Free energy of the four-level solid-on-solid model on the honeycomb lattice

The infinite honeycomb lattice has sites A and B in each cell (x,y). The bonds are A–B, A–B(−1,0), A–B(0,−1) and their translates, where a bare letter means cell 0. Each site has a height h = 0 to 3, with steps gᵢⱼ = |hᵢ − hⱼ|, and eᵢ is 1 at either wall (h = 0 or 3) and 0 between them. The Boltzmann weight has a factor (2/3)^gᵢⱼ for each bond and 3^eᵢ for each site. Z sums these weights on a box of N sites with free boundaries. Bound p = lim (ln Z)/N, which is −βf per site.

Bounds are rounded outwards (lower ones down, upper ones up). Gaps and percentages come from the printed numbers.

Give the states 0, 1, 2, 3 independent probabilities (29/38, 5/38, 1/19, 1/19) on every site. By Gibbs–Bogoliubov, p is at least any state's entropy plus its mean log weight, here 0.7831 + 0.9744 ln(2/3) + (31/38) ln 3, so p ≥ 1.2842.

Order the sites by y, then x, then letter, and write the weight as a product of one factor W per site, which depends on that site and on a few earlier ones, its shield. Summing over the last site turns its W into a number R(shield), and so on backwards, so each site multiplies Z by between min R and max R. Moving a positive factor from some sites in one W to their translates in another leaves p unchanged, and can make R more even. Each site is numbered 0, and its shield 1, 2, … is the first k of its list, but always includes those before the semicolon, with which it interacts.
A: B(−1,0), B(0,−1); B(1,−1), B(2,−1), B(3,−1), B(−2,0)
B: A; B(1,−1), B(−1,0), B(2,−1), B(3,−1), B(−2,0)
Shield states are listed up to reflecting the heights.

With nothing moved, only the sites that interact with site 0 matter.
A: W = (2/3)^(g₀₁ + g₀₂) · 3^e₀, so R(00) = 3 + 4/9 + 16/81 + 64/243 = 949/243, R(01) = R(10) = 2 + 2/3 + 8/27 + 32/81 = 272/81, R(02) = R(13) = 4/3 + 2×4/9 + 16/27 = 76/27, R(03) = 2×8/9 + 2×8/27 = 64/27, R(11) = 4/3 + 1 + 4/9 + 16/27 = 91/27, R(12) = 2×8/9 + 2×2/3 = 28/9.
B: W = (2/3)^g₀₁ · 3^e₀, and R = 3 + 2/3 + 4/9 + 8/9 = 5 always.
Hence 64/27 × 5 ≤ e^(2p) ≤ 949/243 × 5, and 1.236 ≤ p ≤ 1.486.

At k = 2, move factors from 2 of A to 0 of B and 1,2 of A to 0,2 of B.
A: W = (2/3)^(g₀₁ + g₀₂) · 3^e₀ · (27/28)^e₂ · (8/7)^g₁₂, so R(00) = 3.766, R(01) = 2.286 + 0.762 + 0.339 + 0.451 = 3.838, R(02) = 3.676, R(03) = 3.412, R(10) = 3.701, R(11) = 1.333 + 1 + 0.444 + 0.593 = 3.370, R(12) = 3.556, R(13) = 3.545.
B: W = (2/3)^g₀₁ · 3^e₀ · (28/27)^e₀ · (7/8)^g₀₂, so R(00) = 3.111 + 0.583 + 0.340 + 0.618 = 4.652, R(01) = 4.484, R(02) = 4.216, R(03) = 2.084 + 0.510 + 0.389 + 0.922 = 3.905, R(10) = 4.386, R(11) = 4.457, R(12) = 4.340, R(13) = 4.121.
Hence, rounding outwards, 3.370 × 3.905 ≤ e^(2p) ≤ 3.838 × 4.653, and 1.288 ≤ p ≤ 1.442.

At k = 3, move factors from 1 of A to 0 of B; 2 of A to 0 of B; 1,2 of A to 0,2 of B and 1,2 of B to 0,3 of A.
A: W = (2/3)^(g₀₁ + g₀₂) · 3^e₀ · (27/28)^(e₁ + e₂) · (8/7)^g₁₂ · (20/21)^g₀₃. The 32 sums run from R(030) = 1.2338 + 0.3917 + 0.3730 + 1.0658 ≈ 3.064 to R(010) = 2.204 + 0.700 + 0.296 + 0.376 = 3.576.
B: W = (2/3)^g₀₁ · 3^e₀ · (28/27)^(2e₀) · (7/8)^g₀₂ · (21/20)^g₁₂. The 32 sums run from R(110) = 1.882 + 1 + 0.583 + 1.098 = 4.563 to R(010) = 2.9642 + 0.7000 + 0.4083 + 0.7685 = 4.841.
Hence, rounding outwards, 3.064 × 4.563 ≤ e^(2p) ≤ 3.577 × 4.842, and 1.318 ≤ p ≤ 1.426.

Next, arbitrary moved factors are optimized for each side separately, the lower one by a local search. The upper bound is then the Markov entropy decomposition, which replaces the entropy per site by that of a site given its shield. Gaps are relative to Δ = p − 1.1754, the gain over uniformly random states, which is 0.203 at the midpoint of the best bounds.
k | shield states | p ≥ | p ≤ | gap/Δ | time
1 | 10 | 1.325 | 1.469 | 71% | 0.09 s
2 | 16 | 1.346 | 1.417 | 35% | 0.1 s
3 | 64 | 1.360 | 1.396 | 18% | 0.2 s
4 | 256 | 1.3733 | 1.3832 | 4.9% | 0.4 s
5 | 1,024 | 1.3747 | 1.3822 | 3.7% | 4 s
6 | 4,096 | 1.3771 | 1.3797 | 1.3% | 20 s

Adding B(2,−1) for A and B(2,−1) for B at k = 4 divides the gap by 3.6, while adding B(3,−1) for A and B(3,−1) for B at k = 5 removes 24% of it. The Bethe approximation, 1.3744, lies 1.3% of Δ below the best lower bound. At k = 4, the upper bound is 1.486 with nothing moved, 1.4687 with one-site factors, 1.3837 with pairs and 1.3832 with triples, as with all factors.

The local distribution that attains the k = 6 upper bound has, uncertified, ⟨gᵢⱼ⟩ = 0.846 and ⟨eᵢ⟩ = 0.759, against 0.650 and 0.816 in the product state. With the weight 3^(eᵢ) changed to w^(eᵢ), the bounds on p are these.
w | product state ≥ | k = 4 ≥ | k = 4 ≤
3/2 | 0.836 | 0.9317 | 0.9341
2 | 0.983 | 1.0945 | 1.0994
5/2 | 1.140 | 1.2415 | 1.2490
3 | 1.284 | 1.3733 | 1.3832
4 | 1.527 | 1.598 | 1.613
5 | 1.726 | 1.785 | 1.803
8 | 2.161 | 2.205 | 2.225